An electron outside a charged metal sphere

The sphere has radius a = 3 and charge 2, and the electron has ℓ = 0. At height z, with the centrifugal term included, v = 0.25/z − 0.25/(z + 6) − 1.5/(z + 3)² + 2/(z + 3). In atomic units H = −½ d²/dz² + V on the continuum z > 0, with a hard wall at 0 and V = −v. Enclose E, the second level.

Bounds are rounded outwards (lower ones down, upper ones up). Gaps come from the printed numbers.

Near 0, v ≈ 0.25/z + 11/24, and far out v ≈ 2/(z + 3) + 13.5/(z + 3)⁴.

Some values, each from the unrounded v:
z | z·v | V
0.2 | 0.338 | −1.69
0.8 | 0.559 | −0.698
2 | 0.868 | −0.434
4 | 1.17 | −0.293
6 | 1.35 | −0.225
8 | 1.46 | −0.183
10 | 1.54 | −0.154
20 | 1.74 | −0.0870
40 | 1.86 | −0.0465

Temple's E ≥ ⟨H⟩ − variance/(ρ − ⟨H⟩) needs a floor ρ under all but two levels. Counting nodes in a staircase below V gives ρ = −0.0882.

Lehmann's and Ritz's bounds from z (1 + (α − 0.25)z)exp(−αz), with a geometric sequence of α chosen afresh in each row. The moments (uncertified) are Ritz's, and the variance is that of the mixture with the highest Temple bound. Gaps are relative to the binding at the best upper bound.
functions | first α | ratio | ⟨z⟩ | ⟨v⟩ | variance | lower | upper | gap/binding | seconds, given the α
2 | 0.39 | 1.3 | 8.61 | 0.207 | 6.5e-5 | −0.1416 | −0.1403 | 0.0092 | 0.01
3 | 0.46 | 1.2 | 8.16 | 0.214 | 2.0e-7 | −0.1407949 | −0.1407915 | 2.4e-5 | 0.02
4 | 0.4 | 1.2 | 8.14 | 0.214 | 3.3e-6 | −0.1407980 | −0.1407881 | 7.0e-5 | 0.02
6 | 0.3 | 1.2 | 8.13 | 0.214 | 1.0e-8 | −0.14079448 | −0.14079434 | 9.9e-7 | 0.03

So −0.14079448 ≤ E ≤ −0.14079434. Half of the variance comes from z < 2.9 with two functions, and from z < 18 with 6. The state is bound by about 3830 meV, 0.43 nm above the wall on average.

Some low levels:
level | lower | upper
1 | −0.28158 | −0.28157
2 | −0.14080 | −0.14079
3 | −0.08657 | −0.08656
4 | −0.05895 | −0.05893